The vorticity at which a superconducting ring nucleates in a uniform field

The linearized Ginzburg–Landau operator H = (−i∇ − A)² acts on the continuum ring 1/3 < r < 1, with ∂ψ/∂r = 0 at r = 1/3 and ∂ψ/∂r = −2ψ at r = 1. The field is B = 10, in the hole too, so A_φ = 5r. Which angular factor e^(imφ) has the lowest level E, and what is E?

Bounds are rounded outwards (lower ones down, upper ones up). Gaps come from the printed numbers.

The enclosed flux is Φ = 5r² quanta, and sector m has the potential (m − Φ)²/r². Since 5/9 ≤ Φ ≤ 5, any m < 0 or m > 5 has a higher potential everywhere than the nearer of those two, and can't be lowest. Put r = 1/3 + (2/3)x and call the radial function f(x). For f > 0 obeying the boundary conditions, a sector's lowest level lies within the range of Hf/f (Barta). When its numerator and denominator are expanded in x^j(1 − x)^(n − j), with n the larger degree, Hf/f is a weighted mean of the ratios of their coefficients. Numerical solutions suggest separating the sectors at 6.9.

m = 2: Hf = [−(81 + 324x + 324x²)f″ − (162 + 324x)f′ + (676 − 2080x − 480x² + 3200x³ + 1600x⁴)f]/(36 + 144x + 144x²), with f′(1) = −(4/3)f(1) and f′(0) = 0.
  f = 5 + 14x² − 58x³ + 106x⁴ − 147x⁵ + 158x⁶ − 113x⁷ + 46x⁸ − 8x⁹, f′ = 28x − 174x² + 424x³ − 735x⁴ + 948x⁵ − 791x⁶ + 368x⁷ − 72x⁸,
  Hf/f = (556 + 2090x + 13414x² − 62938x³ + 165881x⁴ − 180711x⁵ − 93617x⁶ + 429168x⁷ − 433036x⁸ + 216752x⁹ − 57120x¹⁰ − 14880x¹¹ + 24000x¹² − 6400x¹³)/(90 + 360x + 612x² − 36x³ − 1260x⁴ + 810x⁵ − 108x⁶ − 1242x⁷ + 4068x⁸ − 4968x⁹ + 2736x¹⁰ − 576x¹¹).
The ratios are 556/90 ≈ 6.18, 9318/1530 ≈ 6.09, 81862/11952 ≈ 6.85, 381572/56196 ≈ 6.79, 1131611/175590 ≈ 6.44, 2443440/382860 ≈ 6.38, 3915847/598212 ≈ 6.55, 4513489/677106 ≈ 6.67, 3664949/555570 ≈ 6.60, 2105463/327852 ≈ 6.42, 880047/136044 ≈ 6.47, 254151/37746 ≈ 6.73, 42120/6318 ≈ 6.67, 3159/486 ≈ 6.50, all below 6.9.

m = 0: Hf = [−(81 + 162x)f″ − 162f′ + (100 + 600x + 1200x² + 800x³)f]/(36 + 72x).
  f = 7 − 8x² + 4x³, f′ = −16x + 12x²,
  Hf/f = (499 + 1860x + 442x² + 300x³ − 1800x⁴ − 400x⁵ + 800x⁶)/(63 + 126x − 72x² − 108x³ + 72x⁴).
The ratios are 499/63 ≈ 7.92, 4854/504 ≈ 9.63, 17227/1503 ≈ 11.46, 30648/2124 ≈ 14.43, 27837/1521 ≈ 18.30, 10962/540 ≈ 20.30, 1701/81 ≈ 21.00, all above 6.9.

m = 1: Hf = [−(81 + 324x + 324x²)f″ − (162 + 324x)f′ + (64 − 640x + 960x² + 3200x³ + 1600x⁴)f]/(36 + 144x + 144x²).
  f = 35 − 43x² − 22x³ + 88x⁴ − 60x⁵ + 14x⁶, f′ = −86x − 66x² + 352x³ − 300x⁴ + 84x⁵,
  Hf/f = (4603 + 15044x + 27250x² − 49852x³ − 9190x⁴ + 58716x⁵ − 89360x⁶ + 89920x⁷ − 18880x⁸ − 25600x⁹ + 11200x¹⁰)/(630 + 2520x + 1746x² − 3492x³ − 3096x⁴ + 3672x⁵ + 2268x⁶ − 3312x⁷ + 1008x⁸).
The ratios are 4603/630 ≈ 7.31, 61074/8820 ≈ 6.92, 369781/52776 ≈ 7.01, 1262092/176796 ≈ 7.14, 2635172/365328 ≈ 7.21, 3538184/485820 ≈ 7.28, 3091224/424008 ≈ 7.29, 1733076/243396 ≈ 7.12, 628857/89586 ≈ 7.02, 137862/19440 ≈ 7.09, 13851/1944 ≈ 7.13, all above 6.9.

m = 3: Hf = [−(81 + 324x + 324x²)f″ − (162 + 324x)f′ + (1936 − 3520x − 1920x² + 3200x³ + 1600x⁴)f]/(36 + 144x + 144x²).
  f = 7 + 67x² − 177x³ + 282x⁴ − 382x⁵ + 355x⁶ − 181x⁷ + 38x⁸, f′ = 134x − 531x² + 1128x³ − 1910x⁴ + 2130x⁵ − 1267x⁶ + 304x⁷,
  Hf/f = (1349 − 1871x + 92723x² − 350146x³ + 755897x⁴ − 631825x⁵ − 306753x⁶ + 943730x⁷ − 765040x⁸ + 369280x⁹ − 42080x¹⁰ − 84000x¹¹ + 30400x¹²)/(126 + 504x + 1710x² + 1638x³ − 2844x⁴ + 684x⁵ − 810x⁶ − 5202x⁷ + 13212x⁸ − 10296x⁹ + 2736x¹⁰).
The ratios are 1349/126 ≈ 10.71, 14317/2016 ≈ 7.10, 161176/15570 ≈ 10.35, 770959/74178 ≈ 10.39, 2136158/234378 ≈ 9.11, 4387833/508212 ≈ 8.63, 6877228/770310 ≈ 8.93, 7616925/814986 ≈ 9.35, 5554989/594090 ≈ 9.35, 2530278/292680 ≈ 8.65, 761724/93636 ≈ 8.13, 153576/17496 ≈ 8.78, 11664/1458 ≈ 8.00, all above 6.9.

m = 4: Hf = [−(81 + 324x + 324x²)f″ − (162 + 324x)f′ + (3844 − 4960x − 3360x² + 3200x³ + 1600x⁴)f]/(36 + 144x + 144x²).
  f = 1 + 11x² − 8x³ − 3x⁴ + 2x⁵, f′ = 22x − 24x² − 12x³ + 10x⁴,
  Hf/f = (1031 − 5882x + 23512x² − 24208x³ − 3120x⁴ + 34224x⁵ − 3920x⁶ − 14560x⁷ + 800x⁸ + 1600x⁹)/(18 + 72x + 270x² + 648x³ + 162x⁴ − 756x⁵ − 72x⁶ + 144x⁷).
The ratios are 1031/18 ≈ 57.28, 3397/234 ≈ 14.52, 13572/1494 ≈ 9.08, 62284/6066 ≈ 10.27, 145898/16020 ≈ 9.11, 196590/26532 ≈ 7.41, 197748/26478 ≈ 7.47, 150876/15066 ≈ 10.01, 62775/4374 ≈ 14.35, 9477/486 ≈ 19.50, all above 6.9.

m = 5: Hf = [−(81 + 324x + 324x²)f″ − (162 + 324x)f′ + (6400 − 6400x − 4800x² + 3200x³ + 1600x⁴)f]/(36 + 144x + 144x²).
  f = 1 + 10x² − 8x³, f′ = 20x − 24x²,
  Hf/f = (1195 − 3058x + 16420x² − 22168x³ + 1200x⁴ + 17600x⁵ − 2400x⁶ − 3200x⁷)/(9 + 36x + 126x² + 288x³ + 72x⁴ − 288x⁵).
The ratios are 1195/9 ≈ 132.78, 5307/99 ≈ 53.61, 23167/531 ≈ 43.63, 55887/1773 ≈ 31.52, 57393/3519 ≈ 16.31, 31617/3645 ≈ 8.67, 19845/1701 ≈ 11.67, 5589/243 ≈ 23.00, all above 6.9.

So the ground state has m = 2. Polynomials fitted to flatten Hf/f about the numerical energies, checked exactly, for it and for m = 1, which lies about 0.605 higher:
degree | E ≥ | E ≤ | m = 1 level ≥ | ≤ | E's gap/splitting | seconds
3 | 2 | 21 | 6.1 | 8.6 | 31 | 0.01
4 | 3.3 | 10.6 | 6.3 | 8.8 | 12 | 0.02
6 | 6.12 | 7.02 | 7.08 | 7.22 | 1.5 | 0.02
8 | 6.46 | 6.63 | 7.134 | 7.155 | 0.28 | 0.03
11 | 6.5355 | 6.5423 | 7.14365 | 7.14437 | 0.011 | 0.04
15 | 6.538795 | 6.538876 | 7.1440028 | 7.1440096 | 1.3e-4 | 0.06
20 | 6.53883523 | 6.53883548 | 7.144006170 | 7.144006187 | 4.1e-7 | 0.1

The candidate sectors' lowest levels are about 13.594 (m = 0), 7.144 (m = 1), 6.539 (m = 2), 8.863 (m = 3), 12.416 (m = 4) and 17.363 (m = 5). The commutator bound H ≥ B would claim 10, which is false here: it omits a boundary term.

The lowest sector as B is scaled:
factor | m | lower | upper
0.3 | 1 | 4.0701 | 4.0702
0.55 | 1 | 4.1088 | 4.1089
0.85 | 1 | 5.7851 | 5.7852
1 | 2 | 6.5388 | 6.5389
1.1 | 2 | 6.9951 | 6.9952